Proving Temple's hypothesis for ¹A₁, ³A₁ and ³B₂ in LiH₃⁴⁺ (square, R = 1.5 bohr)

Two electrons move in the continuum around fixed nuclei: Li, H(1), H(2) and H(3) go round a square of side R, where R = 1.5. In atomic units Ĥ = h₁ + h₂ + 1/r₁₂, with h = −∇²/2 − 3/r_Li − 1/r_H(1) − 1/r_H(2) − 1/r_H(3). Energies omit the nuclear repulsion, 2·1/1.5 + 2·3/1.5 + 1/2.121 + 3/2.121 ≈ 7.219. The point group is C2v, with Li at (0, 0, 0.71), H(1) at (0, 1.06, −0.35), H(2) at (0, 0, −1.41) and H(3) at (0, −1.06, −0.35). In each of the sectors ¹A₁ (totally symmetric), ³A₁ and ³B₂ (transforming like y), the levels are E₀ ≤ E₁ ≤ …, with each multiplet counted once. How much repulsion must a bound on E₁ keep for Temple's inequality to bound E₀?

Bounds are rounded outwards (lower ones and ρ down, upper ones up). Gaps and widths come from the printed numbers, and the gaps are rounded up.

For a normalized ψ of K symmetrized correlated Gaussians, λ = ⟨Ĥ⟩ is an upper bound and r = (Ĥ − λ)ψ is the residual. If λ < ρ ≤ E₁, then (Ĥ − E₀)(Ĥ − ρ) ≥ 0, which gives Temple's E₀ ≥ λ − ‖r‖²/(ρ − λ). Even with half its kinetic energy, h is certified to stay above −11.9. So with T the electrons' kinetic energy and any s > 0, Ĥ + c ≥ (T + s)/2 for c = 23.8 + s/2. Dividing the product by Ĥ + c discounts the residual's short wavelengths, and gives the weighted bound E₀ ≥ λ − μ(ρ + c)/(ρ − λ) for a certified μ ≥ 2⟨r|(T + s)⁻¹|r⟩. Both norms are rounded up far enough to cover the rounding of λ.

The states of h below −0.84 are counted by the eigenvalues above 1 of its Birman–Schwinger kernel. Expanding that in 2024 Sturmians, with a bound on the rest, shows that eigenvalue number 30 is at most 0.972, so there are only 29: 12×a₁ + 7×b₂ + 7×b₁ + 3×a₂. Gaussian orbitals |i⟩ approximate those, and 3×a₁ + b₂ + b₁ more, marked °, allow for correlation. Bounds on their residuals prove h ≥ Σ eᵢ|i⟩⟨i| − 0.84(1 − P), where P projects on all 34. These are the main ones used below, with their radius about the centre of charge, their mean inverse distance from each kind of centre (which shows where they sit) and their e:

orbital | √⟨r²⟩ | ⟨1/r_Li⟩ | ⟨1/r_H(1)⟩ | ⟨1/r_H(2)⟩ | e
1a₁ | 0.879 | 2.97 | 0.69 | 0.48 | −6.330
2a₁ | 1.28 | 0.85 | 0.91 | 0.97 | −3.613
1b₂ | 1.42 | 0.79 | 0.96 | 0.57 | −3.160
3a₁ | 2.0 | 0.79 | 0.58 | 0.59 | −2.376
4a₁ | 1.9 | 0.71 | 0.59 | 0.91 | −2.301
2b₂ | 1.9 | 0.68 | 0.64 | 0.54 | −2.021
5a₁ | 2.2 | 0.58 | 0.59 | 0.47 | −1.793
6a₁ | 2.6 | 0.48 | 0.45 | 0.47 | −1.670
3b₂ | 2.9 | 0.44 | 0.46 | 0.36 | −1.548
4b₂ | 3.0 | 0.41 | 0.43 | 0.44 | −1.212
9a₁ | 3.6 | 0.36 | 0.35 | 0.48 | −1.207
5b₂ | 3.8 | 0.36 | 0.35 | 0.32 | −1.107
14a₁° | 2.5 | 0.85 | 0.65 | 1.28 | −0.558
8b₂° | 2.3 | 1.18 | 0.79 | 0.47 | −0.480
15a₁° | 2.1 | 2.32 | 0.82 | 0.51 | −0.374

Without repulsion a configuration has its bare energy, the sum of its e. A state with an electron outside P is only known to lie above −6.330 − 0.84 = −7.170, a ceiling on every bound from these orbitals. Bazley's projection restores part of the repulsion: by Cauchy–Schwarz, 1/r₁₂ is at least the operator that is (Q r₁₂ Q)⁻¹ on a set Q of configurations and 0 elsewhere, so that replacement lowers every level. A bound is set either by an eigenvalue of the matrix inside Q or by something left outside. Q starts from the lowest two configurations. Each later step adds the lowest one outside if that holds the bound down, and otherwise the one that gains most at that step. The first few give a certificate: with their bare energies D on a diagonal and a rounded matrix M ≥ Q r₁₂ Q, completing squares in D + M⁻¹ − x leaves as many negative ones as there are eigenvalues below x. That is done with the exact M⁻¹ and shown rounded, without terms under 0.0005, and rounding M and x can leave it a little below the table's row for the same configurations. The conclusions use each table's last row, and not these short certificates. Each table also shows how far below λ the two bounds on E₀ fall with that ρ, rounded up.

¹A₁ has 15·16/2 (a₁⊗a₁) + 8·9/2 (b₂⊗b₂) + 8·9/2 (b₁⊗b₁) + 3·4/2 (a₂⊗a₂) = 198 configurations. With K = 256 (94 s), λ = −10.9651902, ‖r‖² = 0.317, s = 5, c = 26.3 and μ = 1.35×10⁻⁶.

added to Q | its bare energy | ρ set by | ρ | ρ − λ | Temple gap | weighted gap
nothing |  | 1a₁ 2a₁ | −9.943 | 1.0221902 | 0.311 | 0.0000217
(1a₁)² | −6.330 − 6.330 = −12.660 | 1a₁ 2a₁ | −9.943 | 1.0221902 | 0.311 | 0.0000217
1a₁ 2a₁ | −6.330 − 3.613 = −9.943 | Q's matrix | −9.285 | 1.6801902 | 0.189 | 0.0000137
1a₁ 4a₁ | −6.330 − 2.301 = −8.631 | Q's matrix | −9.265 | 1.7001902 | 0.187 | 0.0000136
1a₁ 5a₁ | −6.330 − 1.793 = −8.123 | Q's matrix | −9.257 | 1.7081902 | 0.186 | 0.0000135
1a₁ 15a₁° | −6.330 − 0.374 = −6.704 | Q's matrix | −9.251 | 1.7141902 | 0.185 | 0.0000135
1a₁ 6a₁ | −6.330 − 1.670 = −8.000 | Q's matrix | −9.246 | 1.7191902 | 0.185 | 0.0000134
all 198 |  | Q's matrix | −9.202 | 1.7631902 | 0.180 | 0.0000131

Dropping the repulsion already gives ρ > λ. For the first three, with x = −9.266:

rows of M | rows of M⁻¹, to four decimals | diagonal of D + M⁻¹ − x
0.741  −0.178  0.035 | 1.3869  0.1574  0.0086 | −2.0071
−0.178  1.591  −0.414 | 0.1574  0.6834  0.1431 | 0.0064
0.035  −0.414  1.939 | 0.0086  0.1431  0.5461 | 1.1811

The quadratic form is about −2.007(v₁ − 0.078v₂ − 0.004v₃)² + 1.181(v₃ + 0.122v₂)² + 0.0012v₂². Outside Q nothing is below 1a₁ 3a₁ at −8.706, so E₁ ≥ −9.266, against the table's −9.265.

³A₁ has 15·14/2 (a₁⊗a₁) + 8·7/2 (b₂⊗b₂) + 8·7/2 (b₁⊗b₁) + 3·2/2 (a₂⊗a₂) = 164 configurations. With K = 256 (91 s), λ = −9.287767, ‖r‖² = 0.326, s = 5, c = 26.3 and μ = 6.65×10⁻⁶.

added to Q | its bare energy | ρ set by | ρ | ρ − λ | Temple gap | weighted gap
nothing |  | 1a₁ 3a₁ | −8.706 | 0.581767 | 0.561 | 0.000202
1a₁ 2a₁ | −6.330 − 3.613 = −9.943 | 1a₁ 3a₁ | −8.706 | 0.581767 | 0.561 | 0.000202
1a₁ 3a₁ | −6.330 − 2.376 = −8.706 | 1a₁ 4a₁ | −8.631 | 0.656767 | 0.497 | 0.000179
1a₁ 4a₁ | −6.330 − 2.301 = −8.631 | Q's matrix | −8.190 | 1.097767 | 0.297 | 0.000110
1a₁ 9a₁ | −6.330 − 1.207 = −7.537 | Q's matrix | −8.184 | 1.103767 | 0.296 | 0.000110
1a₁ 14a₁° | −6.330 − 0.558 = −6.888 | Q's matrix | −8.177 | 1.110767 | 0.294 | 0.000109
1a₁ 15a₁° | −6.330 − 0.374 = −6.704 | Q's matrix | −8.173 | 1.114767 | 0.293 | 0.000109
all 164 |  | Q's matrix | −8.155 | 1.132767 | 0.288 | 0.000107

Dropping the repulsion already gives ρ > λ. For the first three, with x = −8.191:

rows of M | rows of M⁻¹, to four decimals | diagonal of D + M⁻¹ − x
1.689  −0.076  −0.349 | 0.6145  0.0141  0.1057 | −1.1375
−0.076  1.868  0.192 | 0.0141  0.5410  −0.0494 | 0.0260
−0.349  0.192  2.003 | 0.1057  −0.0494  0.5224 | 0.0824

The quadratic form is about −1.137(v₁ − 0.012v₂ − 0.093v₃)² + 0.0922(v₃ − 0.521v₂)² + 0.0011v₂². Outside Q nothing is below 1a₁ 5a₁ at −8.123, so E₁ ≥ −8.191, against the table's −8.190.

³B₂ has 15·8 (a₁⊗b₂) + 8·3 (b₁⊗a₂) = 144 configurations. With K = 256 (95 s), λ = −8.7980303, ‖r‖² = 0.295, s = 5, c = 26.3 and μ = 5.21×10⁻⁶.

added to Q | its bare energy | ρ set by | ρ | ρ − λ | Temple gap | weighted gap
nothing |  | 1a₁ 2b₂ | −8.351 | 0.4470303 | 0.660 | 0.0002092
1a₁ 1b₂ | −6.330 − 3.160 = −9.490 | 1a₁ 2b₂ | −8.351 | 0.4470303 | 0.660 | 0.0002092
1a₁ 2b₂ | −6.330 − 2.021 = −8.351 | 1a₁ 3b₂ | −7.878 | 0.9200303 | 0.321 | 0.0001044
1a₁ 3b₂ | −6.330 − 1.548 = −7.878 | Q's matrix | −7.824 | 0.9740303 | 0.303 | 0.0000989
1a₁ 8b₂° | −6.330 − 0.480 = −6.810 | Q's matrix | −7.816 | 0.9820303 | 0.301 | 0.0000981
1a₁ 5b₂ | −6.330 − 1.107 = −7.437 | Q's matrix | −7.806 | 0.9920303 | 0.298 | 0.0000972
1a₁ 4b₂ | −6.330 − 1.212 = −7.542 | Q's matrix | −7.797 | 1.0010303 | 0.295 | 0.0000964
all 144 |  | Q's matrix | −7.783 | 1.0150303 | 0.291 | 0.0000951

Dropping the repulsion already gives ρ > λ. For the first three, with x = −7.825:

rows of M | rows of M⁻¹, to four decimals | diagonal of D + M⁻¹ − x
1.607  −0.250  −0.322 | 0.6483  0.0780  0.0692 | −1.0167
−0.250  1.959  0.135 | 0.0780  0.5215  −0.0158 | −0.0045
−0.322  0.135  2.865 | 0.0692  −0.0158  0.3576 | 0.3046

The quadratic form is about −1.017(v₁ − 0.077v₂ − 0.068v₃)² + 0.309(v₃ − 0.034v₂)² + 0.0011v₂². Outside Q nothing is below 1a₁ 4b₂ at −7.542, so E₁ ≥ −7.825, against the table's −7.824.

Below, E₀ is enclosed by λ and the smallest gap. Separate Ritz calculations bound E₁ from above. The width of E₀'s enclosure is given relative to the ionization energy (the ion's ground energy, from a separate trial function, less this level's upper bound: −6.327 + 10.965 = 4.638 for ¹A₁, −6.327 + 9.287 = 2.960 for ³A₁, −6.327 + 8.798 = 2.471 for ³B₂).

sector | leading configurations of E₀ → E₁ (uncertified) | E₀ | width | E₁ | E₁ − E₀
¹A₁ | (1a₁)² (96%) → 1a₁ 2a₁ (92%) | [−10.9652033, −10.9651902] | 0.00028% | [−9.202, −9.144] | [1.763, 1.822]
³A₁ | 1a₁ 2a₁ (98%) → 1a₁ 3a₁ (78%) | [−9.287874, −9.287767] | 0.0036% | [−8.155, −8.132] | [1.132, 1.156]
³B₂ | 1a₁ 1b₂ (98%) → 1a₁ 2b₂ (93%) | [−8.7981254, −8.7980303] | 0.0038% | [−7.783, −7.759] | [1.015, 1.040]

The second Ritz value of ψ's Gaussians, −8.126 in ³A₁ and −7.756 in ³B₂, is above E₁ and would be a false ρ. The lowest triplet is ³A₁, as the same methods give ³B₂ ≥ −8.7981254, ³B₁ ≥ −8.343 and ³A₂ ≥ −7.581.